Relaxation rate of a birth–death process with mate-limited reproduction

A count n = 0, 1, 2, … rises by one at rate b(n) = 40/(n + 4) + n²/(n + 4) (self-repressed production + mate-limited reproduction) and falls by one at rate d(n) = 3n + 2 min(n, 4) (decay + service). Bound the generator's gap Δ, with no cut-off on n.

Bounds are rounded outwards (lower ones down, upper ones up), and the constant B in Hardy's inequality is rounded up. Percentages come from the printed bounds.

For any observable f, the differences f(n+1) − f(n) decay under a tridiagonal matrix whose row n is −d(n), a(n) = b(n) + d(n+1), −b(n+1). Constants drop out, so its lowest level is Δ. A positive trial vector with successive ratios v(n) gives Chen's Barta-type bound Δ ≥ inf κ(n), κ = a(n) − d(n)/v(n−1) − b(n+1)v(n).
With v = 1, κ = (2n² + 18n + 96)/[(n + 4)(n + 5)] for n ≥ 4, and runs 6.8, 88/15, 16/3, 5, 25/9, 118/45, …. Its infimum is the limit n → ∞, so Δ ≥ 2.
With v = 5/4, κ = (7n³ + 150n² + 643n + 1740)/[20(n + 4)(n + 5)] for n ≥ 4, and runs 4.75, 151/30, 67/12, 6.25, 179/36, 479/90, …. Its least value is at n = 0, so Δ ≥ 19/4.

From π(n+1)/π(n) = b(n)/d(n+1), the equilibrium π runs 0.171, 0.342, 0.281, 0.137, 0.048, 0.015, 0.0041, …, with median 1. Hardy's inequality gives Δ ≥ 1/(4B), where B is the largest product of a tail's probability and the resistance Σ1/(πb) between it and the median. From the unrounded π, the largest on each side are 1/b(0) = 1/10 for n = 0 and 0.486 × 0.356 for n ≥ 2. So Δ ≥ 1/(4 × 0.174) ≥ 1.43.

To force κ ≥ x, take p(n) = b(n+1)v(n) from the pivots p(n) = a(n) − x − b(n)d(n)/p(n−1):
n | b | d | a | p at x = 5.4, rounded down | at 5.5, up
0 | 10 | 0 | 15 | 9.6 | 9.5
1 | 8.2 | 5 | 18.2 | 8.52 | 8.39
2 | 22/3 | 10 | 67/3 | 8.32 | 8.1
3 | 7 | 15 | 27 | 8.97 | 8.54
4 | 7 | 20 | 30 | 8.99 | 8.11
5 | 65/9 | 23 | 299/9 | 9.34 | 7.24
6 | 7.6 | 26 | 36.6 | 10 | 3.81
7 | 89/11 | 29 | 441/11 | – | −26.9
As p(6) ≥ (6/5)b(7), continue with v = 6/5. Then κ(7 + j) − 5.4 ≥ (9j³ + 226j² + 1289j + 492)/[30(j + 11)(j + 12)] ≥ 0, so Δ ≥ 5.4. The pivot −26.9 shows that a finite block has a level at or below 5.5, so Δ ≤ 5.5.

The same two tests, with x optimized:
pivots kept | tail v | Δ ≥ | Δ ≤ | width over the best upper bound | seconds
2 | 5/4 | 4.95 | 10.1 | 95% | 0.09
4 | 4/3 | 5.328 | 6.52 | 22% | 0.09
6 | 11/9 | 5.4089 | 5.67 | 4.8% | 0.09
9 | 7/6 | 5.41641 | 5.435 | 0.34% | 0.1
11 | 8/7 | 5.41690 | 5.4195 | 0.048% | 0.09
13 | 10/9 | 5.41697 | 5.41729 | 0.0059% | 0.09
15 | 11/10 | 5.41697 | 5.41701 | <0.001% | 0.1

So 5.41697 ≤ Δ ≤ 5.41701, a width of under 0.001% of the upper bound. Hardy reaches 26% of that bound, and v = 5/4 reaches 88%. The test function n has ⟨b⟩/Var n ≈ 8.03/1.45, about 1.02 times that bound (uncertified).